Casimir bounds for spins 5/2 on a square gyrobicupola

All 16 sites have spin s = 5/2. H = Σ J Sᵢ·Sⱼ over 32 bonds:
J = 1 on 1–9, 1–16, 2–9, 2–13, 3–10, 3–13, 4–10, 4–14, 5–11, 5–14, 6–11, 6–15, 7–12, 7–15, 8–12, 8–16
J = −1 on 1–2, 1–8, 2–3, 3–4, 4–5, 5–6, 6–7, 7–8, 9–10, 9–12, 10–11, 11–12, 13–14, 13–16, 14–15, 15–16
Bound E₀, the lowest of its 2.8×10¹² energies, by splitting H into solvable pieces.

Bounds are rounded outwards (lower ones down, upper ones up). Gaps, the slack and its shares come from the printed numbers.

If H is a sum of pieces, E₀ is at least the sum of their lowest eigenvalues. S(A) sums the spins on the sites A, so S(A)² = Σ s(s+1) + 2Σ Sᵢ·Sⱼ. Two such spins of sizes a and b, coupled to c (written a ⊗ b → c), have S(A)·S(B) = [c(c+1) − a(a+1) − b(b+1)]/2. Images are under the 16 symmetries generated by (2 8)(3 7)(4 6)(9 16)(10 15)(11 14)(12 13) and (1 2)(3 8)(4 7)(5 6)(10 12)(13 16)(14 15).

Minimizing each bond, E₀ ≥ −16×(5/2)×(5/2) − 16×(5/2)×(5/2 + 1) = −240. That would need S₁·S(9,16) = −2×8.75 = −17.5, below its minimum −15.

A star is a site with some of its neighbours. A linear program shares the couplings among stars:
  S₉·S(1,2) ≥ −(5/2)×(5 + 1) = −15 [8 images]
  −S₁·S₂ ≥ −(5/2)×(5/2) = −6.25; likewise S₁·S₈, S₂·S₃, S₃·S₄, S₄·S₅, S₅·S₆, S₆·S₇ and S₇·S₈
  −S₉·S₁₀ ≥ −(5/2)×(5/2) = −6.25; likewise S₉·S₁₂, S₁₀·S₁₁, S₁₁·S₁₂, S₁₃·S₁₄, S₁₃·S₁₆, S₁₄·S₁₅ and S₁₅·S₁₆
So E₀ ≥ −8×15 − 8×6.25 − 8×6.25 = −220. Triangles such as S(1,2,9)² gain nothing. Bicliques such as S(1,12)·S(8,9) gain nothing.

Any state's mean energy bounds E₀ from above. A collinear state with 9…16 down satisfies every bond and gives −32×6.25 = −200. In a coupled state Sᵢ acts as gᵢS(A) (projection theorem), with g = 1 at first. Joining A to B adds the energy K times the product S(A)·S(B), where K = Σ J gᵢgⱼ over the bonds between them:
  Align S(1…8) to 20: g = 1/8, inner bonds −8×1×6.25 = −50.
  Align S(9…16) to 20: g = 1/8, inner bonds −8×1×6.25 = −50.
  S(1…8) with S(9…16), 20 ⊗ 20 → 0: product (0 − 420 − 420)/2 = −420, K = 16×1×(1/8)×(1/8) = 0.25, energy −105.
So E₀ ≤ −2×50 − 105 = −205, with S = 0.

method | certified E₀ | relative gap to −209.45
32 bonds | ≥ −240.00 | 15%
+ 176 stars | ≥ −220.00 | 5.0%
+ 8 triangles | ≥ −220.00 | 5.0%
+ 10 bicliques | ≥ −220.00 | 5.0%
+ mixtures of S(A)², S(B)², S(A)·S(B) on pairs, ≤ 6 connected sites, stars or bicliques (0.1 s) | ≥ −220.00 | 5.0%
SDP, ⟨O†O⟩ ≥ 0 for O linear in the spins (12 moments, <0.1 s) | ≥ −280.01 | 34%
SDP, O quadratic (518 moments, 0.9 s) | ≥ −209.62 | 0.081%
collinear | ≤ −200.00 | 4.5%
coupled | ≤ −205.00 | 2.1%
matrix-product state (80 multiplets kept, S = 0, 4 s) | ≤ −209.45 | 0

Uncertified ⟨Sᵢ·Sⱼ⟩, averaged over images, in the matrix-product state (coupled state in brackets): 6.16 (6.25) on 1–2, −6.99 (−6.56) on 1–9, 6.04 (6.25) on 9–10. The last split's slack, −209.45 + 220 = 10.55, divides among its pieces by how far their means in that state (from unrounded correlations) exceed their minima:
piece | mean | minimum | share with images
S₉·S(1,2) | −13.973 | −15 | 78%
−S₉·S₁₀ | −6.044 | −6.25 | 16%
−S₁·S₂ | −6.165 | −6.25 | 6%